A static Holstein distortion of the Hubbard model on the chain at n = 1

Spin-½ electrons move on an infinite one-dimensional lattice with sites A and B in each cell. Each cell's bonds, with the far end's cell offset in brackets, are A–B, B–A(1). Each site has two bonds.

  H = −Σ_bonds t T_ij + Σ_sites (U/2) q_i²,

with T_ij = Σ_σ (c†_iσ c_jσ + h.c.) and q_i = n_i − 1. Here t = 1 and U = 1. There is n = 1 electron per site, and e is the ground-state energy per site. A static distortion adds u n_i to H on A, and subtracts it on B, at an elastic cost Ku² per site, with |u| ≤ 4. For which K does the minimum of Φ = e(u) + Ku² provably lie at u ≠ 0, and where?

Bounds on e, Φ and |u| are rounded outwards (lower ones down, upper ones up), and the limits on K down. Gaps come from the printed numbers.

Lower bounds come from Anderson's argument. In a symmetry-averaged state equivalent terms have equal means, so one cell of H − μ Σ q_i has the same mean as any cluster operator h with the same total coefficient for each type of term. That mean is at least the lowest level of h over all particle numbers. All sites are equivalent. At u ≠ 0 only the symmetries that keep the distortion count, so some types split. The coefficients are optimized on the sites A0 B0 A1 B1, and then on A0 B0 A1 B1 A2 B2 A3, there with T_ij and S_i·S_j allowed on further pairs (S_i the spin at i), in 1 s a point. Sites are named by position, so B1 is site B of cell 1. Upper bounds are from matrix-product states of bond dimension up to 56. The gap between the two is given relative to the energy 1.0397 that the undistorted trial state gains over uncorrelated sites, filled at random so as to minimize just the on-site terms. At u = 0 these have energy 0.

At u = 0, with sites numbered from 1 as listed, the coefficients on four sites round to
  h = −(T_12 + T_34)/2 − T_23 + 0.12(q_1² + q_4²)/2 + 0.88(q_2² + q_3²)/2.
With 0, 1, 2, … electrons the lowest levels are about 1.00, −0.60, −1.90, −2.15, −2.362, −2.15, −1.90, −0.60, 1.00. The proved minimum gives e ≥ −2.3617/2 ≥ −1.1809.

At u = 2, the coefficients on four sites, at μ = 0, round to
  h = −0.51 T_12 − T_23 − 0.49 T_34 + 0.05 q_1² + 0.45 q_3² + 0.46 q_2² + 0.04 q_4² + 0.05 q_1 + 1.95 q_3 − 1.97 q_2 − 0.03 q_4.
The levels are about 1.00, −1.76, −3.79, −3.97, −4.094, −3.96, −3.74, −1.73, 1.00. The proved minimum gives e ≥ −4.0936/2 = −2.0468.

The table's other lower bounds, including all those on 7 sites, come from separate certificates that are not shown. Unless stated otherwise, what follows uses the better lower bound in each row.
u | lower bound, 4 sites | lower bound, 7 sites | upper bound | gap
0 | −1.1809 | −1.0739 | −1.0397 | 3.3%
0.25 | −1.1964 | −1.0924 | – | –
0.5 | −1.2426 | −1.1468 | −1.1277 | 1.8%
1 | −1.4216 | −1.3520 | −1.3456 | 0.62%
1.5 | −1.6985 | −1.6545 | −1.6527 | 0.17%
2 | −2.0468 | −2.0203 | −2.0197 | 0.058%
2.5 | −2.4425 | −2.4264 | −2.4261 | 0.029%
3 | −2.8687 | −2.8586 | −2.8584 | 0.019%
4 | −3.7738 | −3.7692 | – | –

The lattice distorts if some trial state has Φ below the lower bound at u = 0:
  u = 0.5: (−1.0739 + 1.1277)/0.5² proves it for K < 0.215
  u = 1: (−1.0739 + 1.3456)/1² proves it for K < 0.271
  u = 1.5: (−1.0739 + 1.6527)/1.5² proves it for K < 0.257
  u = 2: (−1.0739 + 2.0197)/2² proves it for K < 0.236
  u = 2.5: (−1.0739 + 2.4261)/2.5² proves it for K < 0.216
  u = 3: (−1.0739 + 2.8584)/3² proves it for K < 0.198
So u ≠ 0 for every K < 0.271. The bound from four sites would reach K < 0.209. If the trial energy at u = 0 were exact, the limit would be 0.352.

A symmetry reverses u, and e is concave in u since H is linear in it. So between grid points e lies above the chords of the lower bounds. At K = 0.22 the best trial state has Φ ≤ −1.6527 + 0.22 × 1.5² ≤ −1.1577.
range of u | slope of the chord | Φ is at least | verdict
0 to 0.25 | −0.074 | −1.0802 | excluded
0.25 to 0.5 | −0.2176 | −1.0919 | excluded
0.5 to 1 | −0.4104 | −1.1330 | excluded
1 to 1.5 | −0.605 | −1.1630 | possible
1.5 to 2 | −0.7316 | −1.1654 | possible
2 to 2.5 | −0.8122 | −1.1403 | excluded
2.5 to 3 | −0.8644 | −1.0514 | excluded
3 to 4 | −0.9106 | −0.8786 | excluded
Solving for the crossings, and rounding outwards, leaves 1.22 ≤ |u| ≤ 1.85.

At K = 0.15, u = 3 gives Φ ≤ −1.5084, which leaves 2.75 ≤ |u| ≤ 3.09. At K = 0.4, u = 0 gives Φ ≤ −1.0397, which leaves |u| ≤ 0.65. At K = 1, u = 0 gives Φ ≤ −1.0397, which leaves |u| ≤ 0.23.